Beyond T2 with three-electron density matrices: HMgSH with Mg–S at 3.9 Å, (6e, 6o)

The model geometry is planar Cs, with these bond lengths in Å: Mg–S 2.32; Mg–H1 1.69; S–H2 1.34. Angles: S–Mg–H1 180°, H2–S–Mg 94°. From there Mg–S is set to 3.9 Å, the pieces moving rigidly. H is the Coulomb Hamiltonian of 6 electrons in the 6 natural orbitals of a ¹A′ CASSCF/cc-pVDZ solution, with 12 inner orbitals (10 a′, 2 a″) kept full. This finite model is defined by its integrals in double precision, and its lower bounds say nothing about the continuum.

Orbitals (Cs labels; main atomic weights; outer means beyond the valence shells):
1 (a″): S 3pπ
2 (a′): σ(S–H2); S 3p 60%, H2 1s 29%
3 (a′): σ(Mg–S); S 3p 67%, Mg 3s 21%
4 (a′): σ*(Mg–S); Mg 3s 37%, S 3p 33%
5 (a′): σ*(S–H2); H2 1s 41%, S 3p 35%, non-valence 18%
6 (a″): outer S d

The determinant Φ with occupations |222000⟩ lies at −598.2090 hartree. E is H's lowest singlet eigenvalue, in millihartree (mEh) from there, and −E will be called the correlation energy. How much of the gap that the two-electron conditions leave do the four three-electron conditions close, and which of them matter?

Energy bounds are rounded outwards (lower ones down, upper ones up). The gaps and percentages that follow come from the printed numbers.

⟨H⟩ is linear in the one- and two-electron density matrices (the moments), so its minimum under conditions that every state obeys is a lower bound, here certified in interval arithmetic. The minimizing moments are called the optimum. With annihilators a, occupations n = a†a and their total N, ⟨B†B⟩ ≥ 0 for any linear combination B of monomials aa (D), a†a† (Q) or a†a (G). For aaa (T1) or a†aa (T2), the three-electron terms cancel in ⟨B†B + BB†⟩ ≥ 0. The moments are spin-invariant, and obey the sum rules ⟨X(N − 6)⟩ = ⟨XS_z⟩ = 0 for X = 1 or a†a.

Full CI (95 ¹A′ functions) gives a state Ψ with the leading weights |222000⟩ 0.847, |220200⟩ 0.134, |202020⟩ 0.0079, |112011⟩ 0.0046, |022002⟩ 0.0015, |200220⟩ 0.0013. Ψ proves E ≤ −72.9378 and is numerically exact, so a lower bound's gap to that is its own slack. With two-electron moments alone:
conditions | E ≥ | gap | gap over −E | seconds
DQG | −75.83 | 2.8922 | 4.0% | 0.08
DQG+T1 | −73.928 | 0.9902 | 1.4% | 0.1
DQG+T1+T2 | −72.9711 | 0.0333 | 0.046% | 0.7

T1 and T2 each ask only that a sum of two squares be positive. With three-electron moments as further unknowns, each square can be held positive alone: ⟨B†B⟩ ≥ 0 for B of type aaa (D3) and a†a†a† (Q3), which add up to T1, and a†aa (E3) and a†a†a (F3), which add up to T2. The sum rules, now also with X = a†a†aa, tie the 20 electron triples to the 15 pairs. The unknowns grow from 204 to 1,579, and the new conditions are matrices of these sizes, by spatial symmetry.
operators | a′ | a″
D3, Q3, spin 1/2 | 36 | 34
D3, Q3, spin 3/2 | 8 | 12
E3, F3, spin 1/2 | 112 | 104
E3, F3, spin 3/2 | 44 | 46

Each line below adds some of them to DQG+T1+T2. An eigenvalue is the least value of a condition's mean square over B with coefficients of norm 1, and the last column has those below −10⁻⁵ of the conditions left out, at the optimum found. That optimum is uncertified. Its three-electron moments do not enter ⟨H⟩ and need not be unique, so one violated inequality can sometimes be mended at no cost, even where the whole condition cannot.
added | E ≥ | gap over −E | share of the DQG+T1+T2 gap closed | seconds | eigenvalues
D3 and Q3 | −72.9711 | 0.046% | 0% | 5.3 | E3 −0.0010, F3 −0.0010
E3 | −72.9420 | 0.0058% | 87% | 5.6 | Q3 −0.00027, F3 −0.00044
F3 | −72.9446 | 0.0093% | 80% | 6.2 | D3 −0.00013, E3 −0.00019
E3 and F3 | −72.9388 | 0.0014% | 97% | 7.2 | –
all four | −72.9387 | 0.0012% | 97% | 7.8 | –

With D3 and Q3, the optimum violates F3, for example on orbitals 1 [S 3pπ], 2 [σ(S–H2)], 4 [σ*(Mg–S)], 5 [σ*(S–H2)] and 6 [outer S d]. Take B₁ = a†₁↑a†₄↓a₅↓ and B₂ = a†₂↑a†₄↓a₆↓.
rounded mean of | Ψ | optimum
B₁†B₁ = (1−n₁↑)(1−n₄↓)n₅↓ = n₅↓ − n₁↑n₅↓ − n₄↓n₅↓ + n₁↑n₄↓n₅↓ | 0.00197 | 0.00183
B₂†B₂ = (1−n₂↑)(1−n₄↓)n₆↓ | 0.00178 | 0.00173
B₁†B₂ = −(1−n₄↓)a†₂↑a†₅↓a₆↓a₁↑ | 0.00178 | 0.00205
In the last column the cross term's size exceeds the Cauchy–Schwarz limit √(0.00183×0.00173) = 0.00178. For B = B₁ − B₂, ⟨B†B⟩ = 0.00183 + 0.00173 − 2×0.00205 = −0.00054, against 0.00019 in Ψ. T2 lets this pass, because the optimum's ⟨BB†⟩ is about 0.27, which makes up for it. Imposing this 2×2 block alone gains next to nothing.

With E3, the optimum violates F3, for example on orbitals 1 [S 3pπ], 2 [σ(S–H2)], 3 [σ(Mg–S)], 4 [σ*(Mg–S)], 5 [σ*(S–H2)] and 6 [outer S d]. Take B₁ = a†₄↑a†₄↓a₁↓, B₂ = a†₃↑a†₃↓a₁↓, B₃ = a†₁↑a†₂↑a₅↑ and B₄ = a†₂↑a†₂↓a₆↓.
rounded mean of | Ψ | optimum
B₁†B₁ = n₁↓(1−n₄↑)(1−n₄↓) = n₁↓ − n₁↓n₄↑ − n₁↓n₄↓ + n₁↓n₄↑n₄↓ | 0.85802 | 0.85801
B₂†B₂ = n₁↓(1−n₃↑)(1−n₃↓) | 0.13552 | 0.13552
B₃†B₃ = (1−n₁↑)(1−n₂↑)n₅↑ | 0.00170 | 0.00171
B₄†B₄ = (1−n₂↑)(1−n₂↓)n₆↓ | 0.00107 | 0.00107
B₁†B₂ = n₁↓a†₃↑a†₃↓a₄↓a₄↑ | −0.34089 | −0.34090
B₁†B₃ = a†₁↓a₄↓a₄↑a†₁↑a†₂↑a₅↑ = −a†₁↑a†₁↓a†₂↑a₅↑a₄↓a₄↑ | 0.00034 | 0.00037
B₁†B₄ = a†₁↓a₄↓a₄↑a†₂↑a†₂↓a₆↓ = a†₁↓a†₂↑a†₂↓a₆↓a₄↓a₄↑ | 0.00010 | −0.00002
B₂†B₃ = a†₁↓a₃↓a₃↑a†₁↑a†₂↑a₅↑ = −a†₁↑a†₁↓a†₂↑a₅↑a₃↓a₃↑ | −0.00013 | −0.00035
B₂†B₄ = a†₁↓a₃↓a₃↑a†₂↑a†₂↓a₆↓ = a†₁↓a†₂↑a†₂↓a₆↓a₃↓a₃↑ | −0.00004 | 0.00029
B₃†B₄ = (1−n₂↑)a†₂↓a†₅↑a₆↓a₁↑ | 0.00126 | 0.00126
For B = 2B₁ + 5B₂ + 3B₃ − 4B₄, the last column gives ⟨B†B⟩ = 4×0.85801 + 25×0.13552 + 9×0.00171 + 16×0.00107 − 20×0.34090 + 12×0.00037 + 16×0.00002 − 30×0.00035 − 40×0.00029 − 24×0.00126 = −0.01303, against 0.00464 in Ψ. T2 lets this pass, because the optimum's ⟨BB†⟩ is about 25, which makes up for it. Imposing this 4×4 block alone gains next to nothing.

With F3, the optimum violates E3, for example on orbitals 1 [S 3pπ], 2 [σ(S–H2)], 3 [σ(Mg–S)], 4 [σ*(Mg–S)], 5 [σ*(S–H2)] and 6 [outer S d]. Take B₁ = a†₅↓a₃↓a₃↑, B₂ = a†₅↓a₄↓a₄↑, B₃ = a†₁↓a₆↓a₅↑ and B₄ = a†₂↓a₆↓a₆↑.
rounded mean of | Ψ | optimum
B₁†B₁ = n₃↑n₃↓(1−n₅↓) = n₃↑n₃↓ − n₃↑n₃↓n₅↓ | 0.851728 | 0.851753
B₂†B₂ = n₄↑n₄↓(1−n₅↓) | 0.134536 | 0.134512
B₃†B₃ = (1−n₁↓)n₅↑n₆↓ | 0.001078 | 0.001085
B₄†B₄ = (1−n₂↓)n₆↑n₆↓ | 0.001066 | 0.001070
B₁†B₂ = (1−n₅↓)a†₃↑a†₃↓a₄↓a₄↑ | −0.338273 | −0.338235
B₁†B₃ = a†₃↑a†₃↓a₅↓a†₁↓a₆↓a₅↑ = a†₁↓a†₃↑a†₃↓a₆↓a₅↓a₅↑ | 0.000035 | 0.000069
B₁†B₄ = a†₃↑a†₃↓a₅↓a†₂↓a₆↓a₆↑ = −a†₂↓a†₃↑a†₃↓a₆↓a₆↑a₅↓ | 0.000006 | −0.000055
B₂†B₃ = a†₄↑a†₄↓a₅↓a†₁↓a₆↓a₅↑ = a†₁↓a†₄↑a†₄↓a₆↓a₅↓a₅↑ | −0.000020 | −0.000165
B₂†B₄ = a†₄↑a†₄↓a₅↓a†₂↓a₆↓a₆↑ = −a†₂↓a†₄↑a†₄↓a₆↓a₆↑a₅↓ | 0.000001 | 0.000125
B₃†B₄ = −n₆↓a†₂↓a†₅↑a₆↑a₁↓ | 0.000987 | 0.000986
For B = 2B₁ + 5B₂ + 5B₃ − 5B₄, the last column gives ⟨B†B⟩ = 4×0.851753 + 25×0.134512 + 25×0.001085 + 25×0.001070 − 20×0.338235 + 20×0.000069 + 20×0.000055 − 50×0.000165 − 50×0.000125 − 50×0.000986 = −0.002333, against 0.008632 in Ψ. T2 lets this pass, because the optimum's ⟨BB†⟩ is about 49, which makes up for it. Imposing this 4×4 block alone gains next to nothing.

The optima can be compared with Ψ. In this selection, n with no arrow counts both spins, and S is an orbital's spin.
rounded mean of | Ψ | all four | DQG+T1+T2 | DQG
n₁ | 1.988 | 1.988 | 1.988 | 1.978
n₂ | 1.974 | 1.974 | 1.973 | 1.971
n₃ | 1.727 | 1.727 | 1.727 | 1.728
n₄ | 0.274 | 0.274 | 0.274 | 0.280
n₅ | 0.027 | 0.027 | 0.027 | 0.030
n₆ | 0.011 | 0.011 | 0.011 | 0.012
a†₄↑a†₄↓a₃↓a₃↑ | −0.343 | −0.343 | −0.343 | −0.338
a†₅↑a†₅↓a₂↓a₂↑ | −0.095 | −0.095 | −0.095 | −0.103
a†₆↑a†₆↓a₁↓a₁↑ | −0.042 | −0.042 | −0.042 | −0.056
S₂·S₅ | −0.004 | −0.004 | −0.004 | −0.003

So −72.9387 ≤ E ≤ −72.9378. The three-electron conditions divide the gap by about 0.0333/0.0009 = 37, for 11 times the run time.